The magnetization curve of the spin-(5/2, ½) Heisenberg dimerized J₁–J₂ chain

Each cell n ∈ ℤ has spins aₙ and bₙ of lengths 5/2 and ½ (ħ = 1), and

H = H₀ − h Sᶻ_total, with H₀ = Σₙ [−aₙ·bₙ + bₙ·aₙ₊₁ + 0.5 (aₙ·aₙ₊₁ + bₙ·bₙ₊₁)].

Bound M, the ground state's Sᶻ per cell, for h ≥ 0.

Bounds on energies, M and h are rounded outwards (lower ones down, upper ones up). Widths come from the printed bounds.

Let e(h) be the ground-state energy per cell. At h = 4, the translates of

K = −a₂·b₂ + 0.5 b₁·a₂ + 0.5 b₂·a₃ + 0.5 a₂·a₃ + 0.5 b₁·b₂ − 2 aᶻ₂ − 2 aᶻ₃ − 2 bᶻ₁ − 2 bᶻ₂

add up to H. The lowest sectors of K begin at −9.75 for total Sᶻ = 2 (16 states), −10.25 for 3 (12), −10.25 for 4 (8) and −9.75 for 5 (4). So e(4) ≥ −10.25.

Below, L ≤ e comes in the same way from clusters of up to six spins, with the best added operator that cancels between translates. These are separate certificates, which are not printed, and L(4) = −10.088 improves on the bound from K. A matrix-product state with ⟨H₀⟩ ≤ ε and magnetization m (both rounded safely) gives e ≤ U = ε − hm, rounded up. Reversing all spins shows that M ≥ 0 for h > 0. A ground state at h is a trial state at h′, so (h′ − h)M ≤ U(h) − L(h′), and the best h′ on each side gives the last column. A cluster certificate proves M = 3 for h > 6.001.

h | ε | m | U | L | proved M
0 | −6.4093 | 0 | −6.4093 | −6.589 | within ±0.34
0.5 | −6.3607 | 0.1829 | −6.4521 | −6.611 | 0 to 0.55
1 | −6.1948 | 0.4031 | −6.5979 | −6.74 | 0.008 to 0.79
1.5 | −5.9041 | 0.6354 | −6.8572 | −6.998 | 0.24 to 1.03
2 | −5.4857 | 0.8744 | −7.2345 | −7.382 | 0.49 to 1.28
2.5 | −4.9377 | 1.1179 | −7.7324 | −7.881 | 0.73 to 1.52
3 | −4.2585 | 1.3648 | −8.3529 | −8.508 | 0.97 to 1.74
3.5 | −3.4464 | 1.6147 | −9.0978 | −9.243 | 1.21 to 1.99
4 | −2.4988 | 1.8673 | −9.968 | −10.088 | 1.46 to 2.23
4.5 | −1.4111 | 2.1232 | −10.9655 | −11.082 | 1.75 to 2.46
5 | −0.1743 | 2.3835 | −12.0918 | −12.195 | 2.01 to 2.66
5.5 | 1.2353 | 2.6519 | −13.3501 | −13.417 | 2.31 to 2.80
6 | 3.25001 | 3 | −14.74999 | −14.75001 | 2.66 to 3
6.5 | 3.25 | 3 | −16.25 | −16.25 | 3

The trial magnetization rises at every step of this grid until it saturates.

At h = 3, the rows 2 and 4 give (−7.382 + 8.3529)/1 ≤ M ≤ (−8.3529 + 10.088)/1. That interval depends on the cluster (a run of sites in the order a₁, b₁, a₂, …) as follows.

best of up to three clusters of each length, by the sum of both L | L(2) | L(4) | M(3) | width, as a part of saturation | time
b₁…a₃ | −7.75001 | −10.25 | 0.60 to 1.90 | 43% | 0.2 s
a₁…a₃ | −7.39 | −10.106 | 0.96 to 1.76 | 27% | 2 s
first table (up to 6 spins) | −7.382 | −10.088 | 0.97 to 1.74 | 26% | 15 s

The rounded table can't prove an exactly flat plateau, but it limits how wide one can be. A state of magnetization M has ⟨H₀⟩ ≥ L + hM for every row of the first table. To be a ground state it must lie at or below every trial energy, which is possible only between the fields listed here for chosen values of M.

M | ⟨H₀⟩ ≥ | lowest h | highest h
0 | −6.589 | 0 | (−6.1948 + 6.589)/0.4031 ≤ 0.98
1 | −5.381 | (−5.381 + 5.9041)/(1 − 0.6354) ≥ 1.43 | (−4.2585 + 5.381)/(1.3648 − 1) ≤ 3.08
2 | −2.082 | (−2.082 + 3.4464)/(2 − 1.6147) ≥ 3.54 | (−0.1743 + 2.082)/(2.3835 − 2) ≤ 4.98